A ground-state bootstrap for a spin-½ chain with XYY, YYX, XZ, ZX and ZZ terms

Each site n ∈ ℤ has a spin ½, with Pauli matrices Xₙ, Yₙ, Zₙ, and

H = Σₙ [XₙYₙ₊₁Yₙ₊₂ + YₙYₙ₊₁Xₙ₊₂ − 0.5 (XₙZₙ₊₁ + ZₙXₙ₊₁) + 0.25 ZₙZₙ₊₁].

Without a trial state, bound ⟨Xₙ⟩ and the energy per site, e, in every translation-invariant ground state.

Bounds are rounded outwards (lower ones down, upper ones up). Widths and percentages come from the printed bounds.

A ground state is stationary and no local operator A can lower its energy, so ⟨[H, A]⟩ = 0 and ⟨A†[H, A]⟩ ≥ 0. Here

[H, Xₙ] = 2i(−0.5Xₙ₋₁Yₙ + 0.25Zₙ₋₁Yₙ − 0.5YₙXₙ₊₁ + 0.25YₙZₙ₊₁ − Xₙ₋₂Yₙ₋₁Zₙ − Xₙ₋₁ZₙYₙ₊₁ − Yₙ₋₁ZₙXₙ₊₁ − ZₙYₙ₊₁Xₙ₊₂),
[H, Yₙ] = 2i(0.5Xₙ₋₁Xₙ − 0.25Zₙ₋₁Xₙ − 0.5Zₙ₋₁Zₙ + 0.5XₙXₙ₊₁ − 0.25XₙZₙ₊₁ − 0.5ZₙZₙ₊₁ + Yₙ₋₂Yₙ₋₁Zₙ + ZₙYₙ₊₁Yₙ₊₂),
[H, Zₙ] = 2i(0.5Zₙ₋₁Yₙ + 0.5YₙZₙ₊₁ + Xₙ₋₂Yₙ₋₁Xₙ − Yₙ₋₂Yₙ₋₁Yₙ + Xₙ₋₁XₙYₙ₊₁ + Yₙ₋₁XₙXₙ₊₁ + XₙYₙ₊₁Xₙ₊₂ − YₙYₙ₊₁Yₙ₊₂).

A semidefinite program over locally translation-invariant density matrices on four spins gives only ⟨Xₙ⟩ ≥ −1. Each line adds one equation, or the real part of one inequality, rescaled and with its strings translated to the origin. It was picked for its gain and brevity, from up to 12 violated ones tried at that step. Its value at the previous optimum and the program's new bound follow. Any last steps that gained almost nothing are left out.
- A = Y₁Z₂: ⟨X₁ + 2Z₁ − 4X₁X₂ − 4X₁X₃ + 4Y₁Y₃ − 2X₁X₂Z₃ − 2Y₁Y₂Z₃ + Z₁X₂Z₃ + 2Z₁Z₂Z₃ − 4Y₁X₂Y₃X₄ + 4Y₁Y₂Y₃Y₄ − 4Y₁Y₂Z₃Z₄⟩ = 0 (was −9.00), and now ⟨Xₙ⟩ ≥ −0.693.
- A = Y₁: ⟨4X₁X₂ − X₁Z₂ − Z₁X₂ − 4Z₁Z₂ + 4Y₁Y₂Z₃ + 4Z₁Y₂Y₃⟩ = 0 (was 0.58), and now ⟨Xₙ⟩ ≥ −0.688.
- A = X₁ − iY₁Z₂: ⟨4X₁Z₂ + 2Z₁X₂ − 2Z₁Z₂ + 2X₁Z₃ − Z₁Z₃ + 8X₁X₂X₃ − 8X₁Y₂Y₃ − 4Y₁X₂Y₃ − 12Y₁Y₂X₃⟩ ≥ 1 (was −14.24), and now ⟨Xₙ⟩ ≥ −0.663.
- A = Y₁X₂: ⟨2X₁ − 4Z₁X₂ − 4X₁Z₃ + 2X₁X₂X₃ − 2Y₁Y₂X₃ + Y₁Y₂Z₃ − Z₁X₂X₃ − 2Z₁Z₂X₃ + 4Y₁Y₂Z₃X₄ − 4Y₁Z₂Y₃X₄⟩ = 0 (was −4.03), and now ⟨Xₙ⟩ ≥ −0.648.

Starting afresh from ⟨Xₙ⟩ ≤ 1:
- A = Y₁Z₂: ⟨X₁ + 2Z₁ − 4X₁X₂ − 4X₁X₃ + 4Y₁Y₃ − 2X₁X₂Z₃ − 2Y₁Y₂Z₃ + Z₁X₂Z₃ + 2Z₁Z₂Z₃ − 4Y₁X₂Y₃X₄ + 4Y₁Y₂Y₃Y₄ − 4Y₁Y₂Z₃Z₄⟩ = 0 (was −7.00), and now ⟨Xₙ⟩ ≤ 0.757.
- A = X₁Y₂ − Y₁X₂: ⟨2X₁Z₂ + 2Z₁X₂ − Z₁Z₂ − X₁Z₃ − Z₁X₃ + Z₁Z₃ − 4X₁X₂X₃ − 4X₁Y₂Y₃ − 4Y₁Y₂X₃⟩ ≥ 0 (was −0.59), and now ⟨Xₙ⟩ ≤ 0.749.
- A = Y₁: ⟨4X₁X₂ − X₁Z₂ − Z₁X₂ − 4Z₁Z₂ + 4Y₁Y₂Z₃ + 4Z₁Y₂Y₃⟩ = 0 (was 0.53), and now ⟨Xₙ⟩ ≤ 0.744.

Starting afresh from e ≤ 1.640:
- A = Z₂ − 3iZ₁Y₂: ⟨10X₁Z₂ + 28Z₁X₂ − 9Z₁Z₂ − 6Z₁Z₃ + 12X₁X₂Z₃ − 78X₁Y₂Y₃ + 12X₁Z₂X₃ − 42Y₁Y₂X₃ − 12Y₁Z₂Y₃ + 12Z₁Y₃Y₄⟩ ≥ 6 (was −106.72), and now e ≤ 0.482.
- A = Y₁X₂ − Y₁Z₂: ⟨7X₁Z₂ + 9Z₁X₂ − 4Z₁Z₂ − 12X₁Y₂Y₃ − 28Y₁Y₂X₃ − 4Y₁Y₂Z₃ − 4Z₁Y₂Y₃⟩ ≥ 0 (was −16.53), and now e ≤ 0.254.
- A = 2Y₂ − iX₁X₂: ⟨10X₁Z₂ − 4Y₁Y₂ + 10Z₁X₂ − 5Z₁Z₂ − 4X₁X₃ + 2X₁Z₃ − 12X₁Y₂Y₃ − 12Y₁Y₂X₃ − 8Y₁Z₂Y₃⟩ ≥ 4 (was −9.20), and now e ≤ 0.173.

The state may be averaged over complex conjugation and over the Pauli strings that commute with H, which settles many equations. With the remaining ones that fit the window (for single strings A within it), and the inequalities of all A on k adjacent spins, the bounds are as follows. Widths are those of e, relative to the estimate |e| ≈ 1.49837 from the trial state below.

spins | k | equations | ⟨Xₙ⟩ | e | width / |e| | time
3 | 1 | 1 | −0.857 to 0.874 | −2.432 to 0.001 | 162% | 0.07 s
4 | 2 | 5 | −0.608 to 0.735 | −1.629 to −0.247 | 92% | 0.2 s
5 | 3 | 22 | −0.497 to 0.530 | −1.558 to −0.746 | 54% | 2 s
6 | 3 | 94 | −0.471 to 0.486 | −1.558 to −0.760 | 53% | 23 s

A matrix-product state of bond dimension 32 has ⟨Xₙ⟩ = −0.4403 and proves e ≤ −1.49837. On five spins:

conditions | ⟨Xₙ⟩
equations only | −0.563 to 0.592
equations, k = 1 | −0.555 to 0.592
equations, k = 2 | −0.541 to 0.590
equations, k = 3 | −0.497 to 0.530
e ≤ −1.49837 only | −0.541 to 0.010
equations, k = 3, e ≤ −1.49837 | −0.469 to −0.129

The interval from commutators, of width 1.027, is 1.9 times wider than the one from the trial energy, of width 0.551. On five spins positivity alone gives e ≥ −1.558, and commutators add nothing to these digits. Without a trial state, the best bounds are −0.471 ≤ ⟨Xₙ⟩ ≤ 0.486 and −1.558 ≤ e ≤ −0.760. They come from the first table's row for six spins. The programs' certificates are not printed.